An electron outside a charged metal sphere

The sphere has radius a = 60 and charge 2, and the electron has ℓ = 0. At height z, with the centrifugal term included, v = 0.25/z − 0.25/(z + 120) − 30/(z + 60)² + 2/(z + 60). In atomic units H = −½ d²/dz² + V on the continuum z > 0, with a hard wall at 0 and V = −v. Enclose E, the second level.

Bounds are rounded outwards (lower ones down, upper ones up). Gaps come from the printed numbers.

Near 0, v ≈ 0.25/z + 11/480, and far out v ≈ 2/(z + 60) + 108000/(z + 60)⁴.

Some values, each from the unrounded v:
z | z·v | V
0.6 | 0.264 | −0.439
2 | 0.295 | −0.147
5 | 0.358 | −0.0717
10 | 0.455 | −0.0455
20 | 0.621 | −0.0310
30 | 0.756 | −0.0252
50 | 0.962 | −0.0192
100 | 1.27 | −0.0127

Temple's E ≥ ⟨H⟩ − variance/(ρ − ⟨H⟩) needs a floor ρ under all but two levels. Counting nodes in a staircase below V gives ρ = −0.01889.

Lehmann's and Ritz's bounds from z (1 + (α − 0.25)z)exp(−αz), with a geometric sequence of α chosen afresh in each row. The moments (uncertified) are Ritz's, and the variance is that of the mixture with the highest Temple bound. Gaps are relative to the binding at the best upper bound.
functions | first α | ratio | ⟨z⟩ | ⟨v⟩ | variance | lower | upper | gap/binding | seconds, given the α
2 | 0.15 | 2 | 21.1 | 0.0366 | 1.1e-7 | −0.026100 | −0.026083 | 6.5e-4 | 0.02
3 | 0.17 | 1.2 | 20.5 | 0.0372 | 1.1e-8 | −0.0260986 | −0.0260971 | 5.7e-5 | 0.02
4 | 0.1 | 1.2 | 20.5 | 0.0373 | 6.6e-8 | −0.0260987 | −0.0260971 | 6.1e-5 | 0.03
6 | 0.09 | 1.2 | 20.5 | 0.0372 | 3.5e-10 | −0.026097534 | −0.026097502 | 1.2e-6 | 0.03
9 | 0.08 | 1.2 | 20.5 | 0.0372 | 1.7e-12 | −0.02609750684 | −0.02609750663 | 8.0e-9 | 0.04

So −0.02609750684 ≤ E ≤ −0.02609750663. Half of the variance comes from z < 38 with two functions, and from z < 40 with 9. The state is bound by about 710 meV, 1.1 nm above the wall on average.

Varying a:
a | lower | upper
21 | −0.048577 | −0.048576
42 | −0.032145 | −0.032144
60 | −0.026098 | −0.026097
84 | −0.021608 | −0.021607
168 | −0.015277 | −0.015276